Weighted clusters for the spin-1/2 XXZ model on a modulated body-centred cubic lattice, J = (−1, 0.6, 0.8), Δ = −0.25

Spins 1/2 sit on an infinite body-centred cubic lattice with a periodic pattern of couplings. Its 3D cell has three sites (A, B1, B2), and B1(−1,1,0) is B1 shifted by (−1,1,0) cells. Each cell's twelve bonds form three symmetry classes:
class 1, J₁ = −1: A–B1, A–B1(−1,1,0), A–B2, A–B2(1,1,0) (making sheets)
class 2, J₂ = 0.6: A–B1(−1,0,0), A–B1(0,1,0), A–B2(1,0,0), A–B2(0,1,0) (making sheets)
class 3, J₃ = 0.8: B1–B2(0,0,1), B1–B2(1,0,1), B1–B2(0,−1,1), B1–B2(1,−1,1) (making sheets)
H = Σ J (SˣᵢSˣⱼ + SʸᵢSʸⱼ + Δ SᶻᵢSᶻⱼ) counts each bond once, with Δ = −0.25 and ħ = 1. Bound the ground-state energy per site, e.

Bounds are rounded outwards (lower ones down, upper ones up). Gaps and percentages come from the printed numbers.

Let t₁, t₂, t₃ be the means of ⟨SˣSˣ + SʸSʸ⟩ over each class and z₁, z₂, z₃ those of ⟨SᶻSᶻ⟩ over each class. Then e = −(4/3)t₁ + 0.8 t₂ + (16/15)t₃ + (1/3)z₁ − 0.2 z₂ − (4/15)z₃. One bond splits by its total Sᶻ, with levels −0.5625, 0.4375, 0.0625 in class 1; −0.2625, 0.3375, −0.0375 in class 2; −0.35, 0.45, −0.05 in class 3. Term by term, e ≥ −(4/3) × 0.5625 − (4/3) × 0.2625 − (4/3) × 0.35 > −1.5667.

Any state bounds e from above. These repeat a unit along the given cell vectors, perhaps with commuting or disjoint gates on top, so that interval arithmetic can evaluate them on the infinite lattice.
optimized unit | repeated by | e ≤
twelve unentangled spins | (2,1,−2) (1,1,0) (1,−1,0) | −0.5344
six spins with 24 commuting gates exp(−iθSᶻSᶻ), one a bond, in local axes | (1,1,0) (1,0,−1) (1,−1,0) | −0.5853
one 12-site cluster | (2,2,0) (1,−1,0) (0,1,−1) | −0.5585
one 12-site cluster joined by three 4-site gates | (2,1,−1) (1,−1,0) (0,1,1) | −0.5740

For Anderson's cluster bound, spread one cell's total couplings, −4 for t₁, 2.4 for t₂, 3.2 for t₃, 1 for z₁, −0.6 for z₂ and −0.8 for z₃, over the matching terms in a cluster, to make an operator W. Averaged over its symmetry copies, ⟨W⟩ = 3e in the ground state, so e ≥ λ/3 for its lowest eigenvalue λ. The weights can be tuned, and other terms added with weights that cancel over equivalent places, since neither changes that average. These are six of 50 clusters tried with tuned weights, each the best trade-off of bound and simplicity in its size range, except V, picked as a weaker contrast:
I, B1 with four of its eight neighbours and one further site: B1, B2(0,0,1), B2(1,−1,1), A(0,−1,1), B2(1,0,1), B2(0,−1,1)
II, a square with four of its 22 neighbours: A, B1, B2(0,0,1), B1(−1,1,0), B1(−1,0,0), B1(0,1,0), B2, B2(1,1,0)
III, A with seven of its eight neighbours and two further sites: A, B1(−1,1,0), B1(−1,0,0), B1(0,1,0), B1, B2(0,0,1), B2(0,1,0), B2, B2(1,1,0), B1(0,1,−1)
IV, A with its eight neighbours and two further sites: A, B1(−1,0,0), B1(0,1,0), B2(1,0,0), B2(0,1,0), B2(0,0,1), B1(0,1,−1), B1, B2, B1(−1,1,0), B2(1,1,0)
V, a square with eight of its 22 neighbours: A, B1, A(1,−1,0), B2(1,0,0), A(1,0,0), A(0,−1,0), B1(0,0,−1), B1(1,1,−1), B1(1,0,0), B1(−1,0,0), B1(0,1,0), B1(0,−1,0)
VI, A with its eight neighbours and five further sites: A, B1(−1,1,0), B1(−1,0,0), B1(0,1,0), B1, B2(0,0,1), B2(0,1,0), B2(1,0,0), B2, B2(1,1,0), A(−1,0,0), A(0,1,0), B1(0,1,−1), A(−1,1,0)

The table has certified lower bounds on e, with the number of free weights in brackets. The gap is from a row's best bound to the best trial state's energy, relative to that energy's magnitude, 0.5853.
cluster | sites | bonds by class | equal weights | tuned weights | added pair terms | added four-site terms | gap | seconds
I | 6 | 2+2+4 | −0.7649 | −0.7608 (2) | none free | none free | 30% | 0.2
II | 8 | 4+2+4 | −0.7194 | −0.6962 (4) | −0.6948 (6) | −0.6933 (14) | 18% | 0.5
III | 10 | 4+3+7 | −0.7084 | −0.6835 (14) | −0.6824 (36) | not run | 17% | 0.8
IV | 11 | 4+4+8 | −0.6850 | −0.6771 (2) | −0.6767 (4) | −0.6767 (5) | 16% | 0.6
V | 12 | 8+8+2 | −0.9443 | −0.9007 (8) | −0.8980 (12) | not run | 53% | 2
VI | 14 | 9+9+8 | −0.7239 | −0.6704 (30) | −0.6670 (78) | not run | 14% | 37
On VI, tuned weights close 39% of the gap from −0.7239 and added pair terms 2.5%. The 11 sites of IV beat the 12 of V by 0.2213.

Number the sites of IV from 1 to 11. Each row's terms share its weight evenly.
for | terms | equal weight | mean in a ground state of that W | tuned weight
t₁ | 1–8, 1–9, 1–10, 1–11 | −4 | 0.287 | −4
t₂ | 1–2, 1–3, 1–4, 1–5 | 2.4 | −0.166 | 2.4
t₃ | 2–6, 3–6, 4–7, 5–7 | 1.6 | −0.330 | 1.58
t₃ | 6–8, 6–10, 7–9, 7–11 | 1.6 | 0.018 | 1.62
z₁ | 1–8, 1–9, 1–10, 1–11 | 1 | −0.053 | 1
z₂ | 1–2, 1–3, 1–4, 1–5 | −0.6 | −0.005 | −0.6
z₃ | 2–6, 3–6, 4–7, 5–7 | −0.4 | −0.139 | −0.51
z₃ | 6–8, 6–10, 7–9, 7–11 | −0.4 | 0.033 | −0.29
Equal weights let t₃ be −0.330 on 2–6 but 0.018 on the equivalent 6–8. Tuning gives these two terms the weights 0.40 and 0.41, and both means become −0.157 in a mixture of the tuned W's lowest states. For total Sᶻ = 1/2, 3/2, 5/2, 7/2, 9/2, W's lowest levels are −2.0311, −1.9819, −1.8913, −1.7250, −1.3927, and no other sector goes below the least of them. With these rounded weights, interval Cholesky factorization proves W ≥ −2.0311, so e ≥ −0.6771.

The best lower bound is the table's entry for VI with added pair terms, whose certificate isn't printed. So −0.6670 ≤ e ≤ −0.5853, which is 0.0509 to 0.1326 below the unentangled state's −0.5344. Diagonalizing 12 sites with periods (2,0,0) (1,0,−1) (0,2,0) gives an uncertified −0.6177.
uncertified mean | optimum of cluster VI | best trial state | difference × coefficient in e
t₁ | 0.2718 | 0.2673 | 0.0060
t₂ | −0.1814 | −0.2371 | −0.0446
t₃ | −0.1447 | −0.0272 | 0.1253
z₁ | −0.0493 | −0.0372 | 0.0040
z₂ | −0.0100 | −0.0119 | 0.0004
z₃ | −0.0351 | 0.0009 | −0.0096
The last column adds up to 0.0815, which differs from cluster VI's gap of 0.0817 owing to rounding.

Retuning cluster IV, without added terms, at other values of Δ gives these bounds, beside some of its uncertified means:
Δ | e ≥ | z₁ | z₂ | z₃
−0.85 | −0.7260 | −0.09 | 0.03 | 0.03
−0.65 | −0.7000 | −0.07 | 0.01 | −0.01
−0.45 | −0.6855 | −0.06 | −0.002 | −0.02
−0.05 | −0.6764 | −0.05 | −0.02 | −0.06
0.15 | −0.6826 | −0.04 | −0.03 | −0.07
0.55 | −0.7108 | −0.02 | −0.05 | −0.08
Used as a trial state at another Δ, the original ground state has energy e + (−(4/3)z₁ + 0.8 z₂ + (16/15)z₃)(Δ + 0.25), which can't be below that row's bound. Since e ≤ −0.5853, Δ = 0.55 gives −(4/3)z₁ + 0.8 z₂ + (16/15)z₃ ≥ (−0.7108 + 0.5853)/0.8 ≥ −0.157 and Δ = −0.85 gives −(4/3)z₁ + 0.8 z₂ + (16/15)z₃ ≤ (−0.7260 + 0.5853)/(−0.6) ≤ 0.235.